Which solvable potential comes closest to a string-breaking potential for strangeonium?

In the continuum in three dimensions, H = −2∇² + V(r), in GeV and GeV⁻¹, for two quarks of mass 0.5, with V(r) = −0.5/r + (1 − e^(−0.2r)). With n radial nodes, bound the levels (n = 0, ℓ = 3), (n = 2, ℓ = 1), (n = 0, ℓ = 4) and (n = 3, ℓ = 0) by pointwise comparison with solvable potentials. Errors, in brackets, are relative to the binding energy below V(∞) = 1.

Bounds are rounded outwards (lower ones down, upper ones up). Errors and the gap come from the printed numbers.

Let U be V plus the centrifugal term. If U − W ≥ c everywhere, min–max puts each level above c plus W's level, and U − W ≤ c puts it below. Each c is proved in interval arithmetic, for rounded parameters. Only some of the forms tried are listed. On each side the last is the best, leaving aside any that barely improves on a simpler one. Errors are measured from the middle of the node count's interval.

For n = 0, ℓ = 3, U = −0.5/r + (1 − e^(−0.2r)) + 24/r², and a validated node count gives 0.99804381 < E < 0.99804382.
- The Kratzer form, W = 2[s(s − 1)/r² − b/r], has the level 2[−b²/(2n + 2s)²]. With s = 2.52 and b = 0.111: W = 7.6608/r² − 0.222/r and U − W ≥ 0.998817, tightest at r ≈ 120. Adding 2[−(0.111/5.04)²] ≈ −0.000970 gives E ≥ 0.99784 (10%).
- The Morse form, W = 2[α²b²(e^(−2α(r − s)) − 2e^(−α(r − s)))], has the level 2[−α²(b − n − ½)²] if b > n + ½, on the whole line, which only lowers it. With α = 0.017, s = 97.7 and b = 1.34: W = 0.0010378568[e^(−0.034(r − 97.7)) − 2e^(−0.017(r − 97.7))] and U − W ≥ 0.998407, tightest at r ≈ 76 and 160. Adding 2[−(0.017·0.84)²] ≈ −0.0004078 gives E ≥ 0.997999 (2.3%).
- The oscillator form, W = 2[s(s − 1)/r² + b²r²], has the level 2[b(4n + 2s + 1)]. With s = 4 and b = 0.000174: W = 24/r² + 0.000000060552r² and U − W ≤ 0.995325, tightest at r ≈ 160. Adding 2[0.000174·9] ≈ 0.003132 gives E ≤ 0.99846 (21%).
- Coulomb, with s = 4 and b = 0.25: W = 24/r² − 0.5/r and U − W ≤ 1, tightest at r = ∞. Adding 2[−(0.25/8)²] ≈ −0.00195313 gives E ≤ 0.9980469 (0.16%).
The gap is 2.4%. This is how far the two best curves lie from U:
r | 62 | 95 | 140 | 190 | 260
probability inside r | 2% | 15% | 51% | 84% | 98%
Morse, below | 0.0000826 | 0.0000247 | 0.0000110 | 0.0000135 | 0.0001523
Coulomb, above | 0.0000041 | 6×10⁻⁹ | under 10⁻¹² | under 10⁻¹² | under 10⁻¹²

For n = 2, ℓ = 1, U = −0.5/r + (1 − e^(−0.2r)) + 4/r², and a validated node count gives 0.995761 < E < 0.995762.
- The Eckart form, W = 2[s(s − 1)α²/sinh²(αr) − bα coth(αr)], has the level 2[−b²/(2n + 2s)² − α²(n + s)²] if b > 2α(n + s)². With α = 0.045, s = 2 and b = 1.51: W = 0.0081/sinh²(0.045r) − 0.1359 coth(0.045r) and U − W ≥ 1.129755, tightest at r ≈ 59. Adding 2[−(1.51/8)² − 0.18²] ≈ −0.136053 gives E ≥ 0.99370 (49%).
- Coulomb, with s = 2 and b = 0.25: W = 4/r² − 0.5/r and U − W ≤ 1, tightest at r = ∞. Adding 2[−(0.25/8)²] ≈ −0.001953 gives E ≤ 0.99805 (54%).

For n = 0, ℓ = 4, U = −0.5/r + (1 − e^(−0.2r)) + 40/r², and a validated node count gives 0.9987499787 < E < 0.9987499788.
- Kratzer, with s = 4.06 and b = 0.171: W = 24.8472/r² − 0.342/r and U − W ≥ 0.9995881, tightest at r ≈ 190. Adding 2[−(0.171/8.12)²] ≈ −0.0008870 gives E ≥ 0.998701 (3.9%).
- Morse, with α = 0.01, s = 162 and b = 1.74: W = 0.00060552[e^(−0.02(r − 162)) − 2e^(−0.01(r − 162))] and U − W ≥ 0.9990378, tightest at r ≈ 140 and 260. Adding 2[−(0.01·1.24)²] ≈ −0.0003075 gives E ≥ 0.998730 (1.6%).
- The Pöschl–Teller form, W = 2[α²s(s − 1)/sinh²(αr) − α²b(b + 1) sech²(αr)], has the level 2[−α²(b − s − 2n)²] if b > s + 2n. With α = 0.005, s = 3.37 and b = 5.85: W = 0.000399345/sinh²(0.005r) − 0.002003625 sech²(0.005r) and U − W ≥ 0.9990459, tightest at r ≈ 130 and 260. Adding 2[−(0.005·2.48)²] ≈ −0.0003075 gives E ≥ 0.998738 (0.96%).
- Oscillator, with s = 5 and b = 0.0000954: W = 40/r² + 0.00000001820232r² and U − W ≤ 0.996869, tightest at r ≈ 240. Adding 2[0.0000954·11] ≈ 0.002099 gives E ≤ 0.99897 (18%).
- Pöschl–Teller, with α = 0.0037, s = 5 and b = 11.4: W = 0.0005476/sinh²(0.0037r) − 0.0038704368 sech²(0.0037r) and U − W ≤ 1.000013, tightest at r ≈ 220 and ∞. Adding 2[−(0.0037·6.4)²] ≈ −0.001121 gives E ≤ 0.99890 (12%).
- Coulomb, with s = 5 and b = 0.25: W = 40/r² − 0.5/r and U − W ≤ 1, tightest at r = ∞. Adding 2[−(0.25/10)²] ≈ −0.0012500000 gives E ≤ 0.998750000 (0.0017%).

For n = 3, ℓ = 0, U = −0.5/r + (1 − e^(−0.2r)), and a validated node count gives 0.995986 < E < 0.995987.
- Eckart, with α = 0.044, s = 1 and b = 1.51: W = −0.13288 coth(0.044r) and U − W ≥ 1.12587, tightest at r ≈ 57. Adding 2[−(1.51/8)² − 0.176²] ≈ −0.133205 gives E ≥ 0.99266 (83%).
- Coulomb, with s = 1 and b = 0.25: W = −0.5/r and U − W ≤ 1, tightest at r = ∞. Adding 2[−(0.25/8)²] ≈ −0.001953 gives E ≤ 0.99805 (51%).

By these comparisons, the step from (n = 2, ℓ = 1) up to (n = 3, ℓ = 0) is between −0.0054 and 0.0044, which leaves their order open.